Effective mass along ∇x from the ground state's density, in a simple cubic lattice with space group Pm3̄n

In the infinite continuum, H = −∇² + (∇²√ρ)/√ρ has ground state √ρ, where

ρ = 1 − 0.15 C₁ + 0.1 C₂
C₁ = cos(x + y) + cos(x − y) + cyclic
C₂ = cos 3x cos 2y − cos 3x cos 2z + cyclic

For small k along ∇x the lowest band is φ|k|². Bound φ = m/m*, which is also a mean-field condensate's superfluid fraction at this density. “+ cyclic” adds the two images, under x → y → z → x, of all the terms before it in its sum.

Bounds are rounded outwards (lower ones down, upper ones up). Percentages come from the printed numbers.

For periodic u, the state √ρ exp(iκ(x + u)) has energy κ²J, where J = ⟨ρ|∇(x + u)|²⟩ is a mean over the cell. The best u is exact to order κ², so φ = min J. Subdividing the cell proves 0.09 ≤ ρ ≤ 1.71, so φ ≥ 0.09. By Cauchy–Schwarz, any conserved current also gives a lower bound. A uniform one gives φ ≥ 1/⟨1/ρ⟩ ≥ 0.85, and straight streamlines (Leggett) the mean of each line's harmonic mean, φ ≥ 0.92. At fixed x, ρ averages to 1, so no u(x) improves on φ ≤ 1.

Any u has a residual r = ∇·ρ∇(x + u), and correcting it would lower J by exactly ⟨r (−∇·ρ∇)⁻¹ r⟩. Replacing ρ there by its extremes puts the minimum between J − R/0.09 and J − R/1.71, where R = ⟨r (−∇²)⁻¹ r⟩. These 29 waves are needed, with −∇²f = tf:

wave | t | mean square
f₁ = sin x cos y + sin x cos z | 2 | 1/2
f₂ = sin 3x cos 2y − sin 3x cos 2z | 13 | 1/2
f₃ = sin 2x cos 3y − sin 2x cos 3z | 13 | 1/2
f₄ = sin 2x | 4 | 1/2
f₅ = sin 2x cos y − sin 2x cos z | 5 | 1/2
f₆ = sin x cos 2y − sin x cos 2z | 5 | 1/2
f₇ = sin 2x cos y cos z | 6 | 1/8
f₈ = sin x cos 2y cos z + sin x cos y cos 2z | 6 | 1/4
f₉ = sin 2x cos 2y + sin 2x cos 2z | 8 | 1/2
f₁₀ = sin 2x cos 2y cos z − sin 2x cos y cos 2z | 9 | 1/4
f₁₁ = sin 3x cos 2y cos z + sin 3x cos y cos 2z | 14 | 1/4
f₁₂ = sin x cos 3y cos 2z + sin x cos 2y cos 3z | 14 | 1/4
f₁₃ = sin 4x cos y − sin 4x cos z | 17 | 1/2
f₁₄ = sin x cos 4y − sin x cos 4z | 17 | 1/2
f₁₅ = sin 3x cos 3y + sin 3x cos 3z | 18 | 1/2
f₁₆ = sin 3x cos 3y cos z − sin 3x cos y cos 3z | 19 | 1/4
f₁₇ = sin 4x cos 2y cos z − sin 4x cos y cos 2z | 21 | 1/4
f₁₈ = sin x cos 4y cos 2z − sin x cos 2y cos 4z | 21 | 1/4
f₁₉ = sin 4x cos 3y − sin 4x cos 3z | 25 | 1/2
f₂₀ = sin 3x cos 4y − sin 3x cos 4z | 25 | 1/2
f₂₁ = sin 5x cos y + sin 5x cos z | 26 | 1/2
f₂₂ = sin x cos 5y + sin x cos 5z | 26 | 1/2
f₂₃ = sin 3x cos 4y cos 3z + sin 3x cos 3y cos 4z | 34 | 1/4
f₂₄ = sin 6x | 36 | 1/2
f₂₅ = sin 5x cos 3y cos 2z + sin 5x cos 2y cos 3z | 38 | 1/4
f₂₆ = sin 3x cos 5y cos 2z + sin 3x cos 2y cos 5z | 38 | 1/4
f₂₇ = sin 6x cos 2y cos 2z | 44 | 1/8
f₂₈ = sin 5x cos 5y + sin 5x cos 5z | 50 | 1/2
f₂₉ = sin 6x cos 4y + sin 6x cos 4z | 52 | 1/2

∇x·∇C₁ = −2 f₁ and ∇x·∇C₂ = −3 f₂ + 2 f₃. So u = 0 has r = 0.3 f₁ − 0.3 f₂ + 0.2 f₃ and R = 0.3²×(1/2)/2 + 0.3²×(1/2)/13 + 0.2²×(1/2)/13 ≈ 0.02750, giving 0.694 ≤ φ ≤ 0.984, which gains nothing from below. Next vary u in f₁ and f₂.

−∇·(C₁∇f₁) = f₁ + 2 f₄ + 6 f₇ + 3 f₈ + 2 f₉
−∇·(C₂∇f₁) = −(1/4) f₂ − (1/4) f₃ + (3/4) f₅ − (3/4) f₆ + (1/2) f₁₀ + (3/4) f₁₃ + (3/4) f₁₄ − 2 f₁₆ + (5/2) f₁₇ + (5/2) f₁₈ + (7/4) f₁₉ − (7/4) f₂₀
−∇·(C₁∇f₂) = 6 f₃ + 4 f₅ + 10 f₁₀ + 7 f₁₃ + 15 f₁₆ + 16 f₁₇ + 9 f₁₉
−∇·(C₂∇f₂) = −(1/4) f₁ + (7/2) f₁₁ + (7/2) f₁₂ − (9/2) f₁₅ − (13/4) f₂₁ − (13/4) f₂₂ − (17/2) f₂₃ + 9 f₂₄ + (19/2) f₂₅ + (19/2) f₂₆ − 22 f₂₇ − (25/4) f₂₈ + (13/2) f₂₉

With coefficients c₁ and c₂, J = 1 − 0.3 c₁ + 0.3 c₂ + 0.925 c₁² − 0.025 c₁c₂ + 6.5 c₂². Near its minimum, u = 0.16 f₁ − 0.02 f₂ has J ≈ 0.9724 and
r = 0.0035 f₁ − 0.036 f₂ + 0.186 f₃ + 0.048 f₄ − 0.024 f₅ + 0.012 f₆ + 0.144 f₇ + 0.072 f₈ + 0.048 f₉ − 0.038 f₁₀ + 0.007 f₁₁ + 0.007 f₁₂ − 0.033 f₁₃ − 0.012 f₁₄ − 0.009 f₁₅ − 0.013 f₁₆ − 0.088 f₁₇ − 0.04 f₁₈ − 0.055 f₁₉ + 0.028 f₂₀ − 0.0065 f₂₁ − 0.0065 f₂₂ − 0.017 f₂₃ + 0.018 f₂₄ + 0.019 f₂₅ + 0.019 f₂₆ − 0.044 f₂₇ − 0.0125 f₂₈ + 0.013 f₂₉.
Then R ≈ 0.00283 (its largest parts being 47% from f₃, 15% from f₇ and 10% from f₄), so 0.940 ≤ φ ≤ 0.971. The best u has the symmetry of ∇x·∇ρ, and all such waves up to a cutoff give:

symmetrized waves in u | J ≤ | φ ≥ | φ ≤ | width/(1 − φ) | time
14 with t ≤ 13 | 0.9693 | 0.9646 | 0.9691 | 14% | 1 ms
32 with t ≤ 22 | 0.9690 | 0.9668 | 0.9689 | 6.7% | 6 ms
72 with t ≤ 40 | 0.96875 | 0.96849 | 0.96874 | 0.80% | 13 ms
160 with t ≤ 68 | 0.968721 | 0.968704 | 0.968720 | 0.051% | 9 ms
357 with t ≤ 117 | 0.96871896 | 0.96871851 | 0.96871894 | 0.0014% | 26 ms

So 1.03229116 ≤ m*/m ≤ 1.03229162. Second order in ρ − 1 gives 1 − 0.02750, which is provably too high, by about 12% of 1 − φ.

Changing the modulation gives:

ρ | second order | certified φ
1 − 0.075 C₁ + 0.05 C₂ | 0.9931 | [0.9928, 0.9929]
1 + 0.075 C₁ − 0.05 C₂ | 0.9931 | [0.9932, 0.9933]
1 + 0.1 C₂ | 0.9950 | [0.9949, 0.9950]
1 − 0.15 C₁ | 0.9775 | [0.9738, 0.9739]